Free energy of the lattice gas with at most three particles to a bond on the bilayer trellis lattice

The infinite bilayer trellis lattice has sites A, B, C and D in each cell (x,y). The bonds are A–A(1,0), A–B, A–C, A–C(−1,0), A–C(0,−1), B–B(1,0), B–D, B–D(−1,0), B–D(0,−1), C–C(1,0), C–D, D–D(1,0) and their translates, where a bare letter means cell 0. Each site holds n = 0 to 3 particles, and cᵢⱼ is 1 if nᵢ + nⱼ > 3 and otherwise 0. The Boltzmann weight has a factor (1 − cᵢⱼ) for each bond and (3/2)^nᵢ for each site. Z sums these weights on a box of N sites with free boundaries. Bound p = lim (ln Z)/N, which is −βf per site.

Bounds are rounded outwards (lower ones down, upper ones up), and the gaps between them come from the printed numbers.

Label sublattices by x mod 3, and give the states 0, 1, 2, 3 independent probabilities (4/19, 6/19, 9/19, 0) on A₀, B₂, C₁ and D₀; (2/5, 3/5, 0, 0) on A₁, A₂, B₀, B₁, C₀, C₂, D₁ and D₂, which breaks no exclusion. By Gibbs–Bogoliubov, p is at least any state's entropy plus its mean log weight, here 0.7973 + (78/95) ln(3/2), so p ≥ 1.1302.

Order the sites by y, then x, then letter, and write the weight as a product of one factor W per site, which depends on that site and on a few earlier ones, its shield. Summing over the last site turns its W into a number R(shield), and so on backwards, so each site multiplies Z by between min R and max R. Moving a positive factor from some sites in one W to their translates in another leaves p unchanged, and can make R more even. Each site is numbered 0, and its shield 1, 2, … is the first k of its list, but always includes those before the semicolon, with which it interacts.
A: C(−1,0), A(−1,0), C(0,−1); D(−1,0), C(1,−1), B(−1,0)
B: A, D(−1,0), B(−1,0), D(0,−1); D(1,−1), D(2,−1)
C: A, C(−1,0); B, C(1,−1), D(−1,0), C(2,−1)
D: C, B, D(−1,0); D(1,−1), D(2,−1), A
States that break an exclusion within the shield cannot occur, and are left out.

With nothing moved, only the sites that interact with site 0 matter.
A: With the exclusion already obeyed on 1–2, W = (1 − c₀₁)(1 − c₀₂)(1 − c₀₃) · (3/2)^n₀. The 40 sums run from R(003) = 1 to R(000) = 1 + 3/2 + 9/4 + 27/8 = 65/8.
B: With the exclusion already obeyed on 2–3, W = (1 − c₀₁)(1 − c₀₂)(1 − c₀₃)(1 − c₀₄) · (3/2)^n₀. The 160 sums run from R(0003) = 1 to R(0000) = 1 + 3/2 + 9/4 + 27/8 = 65/8.
C: With the exclusion already obeyed on 1–2, W = (1 − c₀₁)(1 − c₀₂) · (3/2)^n₀, so R(00) = 1 + 3/2 + 9/4 + 27/8 = 65/8, R(01) = R(10) = R(11) = 1 + 3/2 + 9/4 = 19/4, R(03) = R(30) = 1, and otherwise R = 5/2.
D: With the exclusion already obeyed on 2–3, W = (1 − c₀₁)(1 − c₀₂)(1 − c₀₃) · (3/2)^n₀. The 40 sums run from R(003) = 1 to R(000) = 1 + 3/2 + 9/4 + 27/8 = 65/8.
Hence 1 × 1 × 1 × 1 ≤ e^(4p) ≤ 65/8 × 65/8 × 65/8 × 65/8, and 0.000 ≤ p ≤ 2.095.

At k = 2, move factors from 1 of D to 0 of C; 3 of D to 0 of D; 2 of A to 0 of A; 1 of C to 0 of A; 2 of C to 0 of C and 2 of D to 0 of B.
A: With the exclusion already obeyed on 1–2, W = (1 − c₀₁)(1 − c₀₂)(1 − c₀₃) · (3/2)^n₀ · (6/7)^(n₀² − n₂²) · (7/8)^(n₀²). The 40 sums run from R(003) = 1.000 to R(030) = 4.004.
B: With the exclusion already obeyed on 2–3, W = (1 − c₀₁)(1 − c₀₂)(1 − c₀₃)(1 − c₀₄) · (3/2)^n₀ · (6/7)^(n₀²). The 160 sums run from R(0003) = 1.000 to R(0000) = 1 + 1.286 + 1.214 + 0.843 = 4.343.
C: With the exclusion already obeyed on 1–2, W = (1 − c₀₁)(1 − c₀₂) · (8/7)^(−n₀² + n₁² + n₂²), so R(00) = 1 + 0.875 + 0.586 + 0.301 = 2.762, R(01) = R(10) = 1.143 + 1 + 0.670 = 2.813, R(02) = R(20) = 1.706 + 1.493 = 3.199, R(03) = R(30) = 3.326, R(11) = 1.306 + 1.143 + 0.766 = 3.215, R(12) = R(21) = 1.950 + 1.706 = 3.656.
D: With the exclusion already obeyed on 2–3, W = (1 − c₀₁)(1 − c₀₂)(1 − c₀₃) · (3/2)^(n₁ + n₃) · (7/6)^(n₂²). The 40 sums run from R(003) = 3.375 to R(330) = 13.51.
Hence, rounding outwards, 1.000 × 1.000 × 2.761 × 3.375 ≤ e^(4p) ≤ 4.005 × 4.344 × 3.656 × 13.52, and 0.557 ≤ p ≤ 1.690.

Next, arbitrary moved factors are optimized for each side separately, the lower one by a local search. The upper bound is then the Markov entropy decomposition, which replaces the entropy per site by that of a site given its shield. Gaps are relative to Δ ≈ 1.23, the midpoint of the best bounds.
k | shield states | p ≥ | p ≤ | gap/Δ | time
2 | 250 | 1.200 | 1.287 | 7.1% | 0.2 s
3 | 270 | 1.200 | 1.287 | 7.1% | 0.2 s
4 | 560 | 1.200 | 1.287 | 7.1% | 0.3 s
5 | 1,380 | 1.200 | 1.261 | 5.0% | 0.7 s
6 | 3,450 | 1.200 | 1.258 | 4.7% | 4 s

The local search found no better lower bound with the larger shields, to the digits shown. The Bethe approximation, 1.2505, is not excluded by the bounds. At k = 4, the upper bound is 2.095 with nothing moved, 1.302 with one-site factors and 1.287 with pairs, as with all factors.

The local distribution that attains the k = 6 upper bound has, uncertified, ⟨nᵢ⟩ = 0.847, against 0.821 in the product state. With the weight (3/2)^(nᵢ) changed to w^(nᵢ), the bounds on p are these.
w | product state ≥ | k = 4 ≥ | k = 4 ≤
8/7 | 0.920 | 1.009 | 1.065
5/4 | 0.986 | 1.074 | 1.135
4/3 | 1.035 | 1.119 | 1.188
3/2 | 1.130 | 1.200 | 1.287
5/3 | 1.218 | 1.269 | 1.378
2 | 1.381 | 1.402 | 1.545
3 | 1.779 | 1.635 | 1.945